Seven neutrons in the 0g9/2 shell with a schematic force: bounds on the lowest I = 9/2 level

Seven neutrons occupy one j = 9/2 orbit, a finite basis of 10 states. In MeV,
H = n₂ + 2 n₄ + n₆ − 3 n₈,
where n_J counts the pairs of angular momentum J = 0, 2, …, 8. Bound E, the lowest of the two levels with total spin I = 9/2.

After allowing for any numerical error, bounds are rounded outwards (lower ones down, upper ones up). Gaps and percentages come from the printed numbers.

⟨H⟩ depends only on the mean n_J ≥ 0, so minimizing it under any conditions that every state obeys bounds E from below. There are 7·6/2 = 21 pairs, so E ≥ 21·(−3) = −63. Written as a sum over pairs, I² fixes X = 6 n₂ + 20 n₄ + 42 n₆ + 72 n₈ at I(I + 1) + 7·5·j(j + 1) = 99/4 + 3465/4 = 891. These sum rules give −37.13, at n₀ = 69/8 and n₈ = 99/8.

The square of the rank-k multipole operator (k = 2, …, 9) can't be negative. Recoupled into pairs, it is G_k = 7 + 2 Σ R_k(J) n_J ≥ 0, with R_k(J) = −10{9/2 9/2 J; 9/2 9/2 k} (a 6j symbol). The three holes form pairs too. In a channel of w = 2J + 1 states, reordering the operators counts h_J = n_J + w(1 − 2·7/10) ≥ 0 of them, so n₀ ≥ 2/5, n₂ ≥ 2, n₄ ≥ 18/5, n₆ ≥ 26/5 and n₈ ≥ 34/5. With v particles unpaired (the seniority), the quasi-spin Casimir gives n₀ = (7 − v)(5 − v)/20. The levels divide into 1 with v = 1 and 1 with v = 3, so n₀ ≤ 6/5.

Of these 14 inequalities the minimum violates eight. Each step imposes the violated one that raises the bound most. Only the closest runners-up are named, and bounds come from the unrounded minima.
1. G₃ = 7 − (858 n₀ + 299 n₂ − 347 n₄ − 160 n₆ + 420 n₈)/429 is −22.4 there. Imposing G₃ ≥ 0 gives E ≥ −12.49, at n₂ ≈ 3.92, n₄ ≈ 6.97 and n₈ ≈ 10.11. In its place, G₉ (which was −10) would give −15.43, n₆ ≥ 26/5 would give −22.83 and n₄ ≥ 18/5 would give −26.93.
2. Imposing n₆ ≥ 26/5 gives E ≥ −8.66, at n₂ ≈ 4.76, n₄ ≈ 2.90, n₆ = 26/5 and n₈ ≈ 8.14. In its place, G₄ (which was −7.3) would give −10.26, n₀ ≥ 2/5 would give −12.41 and G₈ (which was −0.53) would give −12.44.
3. Imposing n₄ ≥ 18/5 gives E ≥ −8.49, at n₀ ≈ 0.824, n₂ ≈ 3.31, n₄ = 18/5, n₆ = 26/5 and n₈ = 613/76. In its place, n₀ ≥ 2/5 would give −8.58.
Now all 14 hold. The linear program's multipliers give a certificate, in which no term after the first is negative in this sector. Using Σ n_J = 21,
H = −645/76 + (39/38) G₃ + (387/418) h₆ + (101/418) h₄ − (47/836) (X − 891) ≥ −645/76.
Leaving out one group at a time, the linear program falls to −9.81 without the hole pairs and to −9.00 without the odd-rank G_k, and can spare seniority or the even-rank G_k.

Trial states in this sector bound E from above. The one of seniority 1, with n_J ≈ 1.20, 2.25, 4.05, 5.85, 7.65, gives E ≤ −6.74. One of greatest G₂, with n_J ≈ 1.15, 2.17, 4.46, 5.43, 7.78, gives E ≤ −6.82. The best I = 9/2 vector in 7 determinants (20 ms), with n_J ≈ 1.18, 2.20, 4.31, 5.57, 7.75, gives E ≤ −6.86. The best vector's excess of 1.63 MeV over −8.49 comes from the certificate's terms (multiplier times value in the unrounded state), led by (39/38)·1.08 for G₃ (68%), (387/418)·0.368 for h₆ (21%) and (101/418)·0.707 for h₄ (10%). The other 1% is rounding.

For O of the form a†a†a† (T1) or a†a†a (T2), the three-body terms of O†O + OO† ≥ 0 cancel, which leaves 22 matrix conditions on the n_J, of size ≤ 5. Step 3 violates four, above all T2 at rank 3/2. That one implies −164 n₀ − 68 n₂ + 190 n₄ + 93 n₆ − 111 n₈ ≥ 0, where step 3 has −88, and this cut alone gives −8.14. With all 22, a minimum (uncertified) has n_J ≈ 1.20, 2.43, 4.17, 5.26, 7.95.
conditions | E ≥ | gap | time
sum rules | −37.13 | 605% | <1 ms
linear program | −8.49 | 33% | 1 ms
+ T1 | −8.49 | 33% | 20 ms
+ T2 | −7.83 | 19% | 40 ms
Gaps to the upper bound are shares of the 5 MeV spread of the pair energies. So −7.83 ≤ E ≤ −6.86 MeV, with the lower bound from the T2 row, whose own certificate isn't printed.

Adding ⟨H⟩ ≤ −6.86 and extremizing each n_J encloses its mean in the true lowest state.
J | linear program | + T1, T2
0 | 0.40 to 1.20 | 0.40 to 1.20
2 | 2.00 to 3.78 | 2.00 to 3.59
4 | 3.60 to 4.76 | 3.60 to 4.76
6 | 5.20 to 6.19 | 5.20 to 6.19
8 | 7.56 to 8.07 | 7.56 to 7.99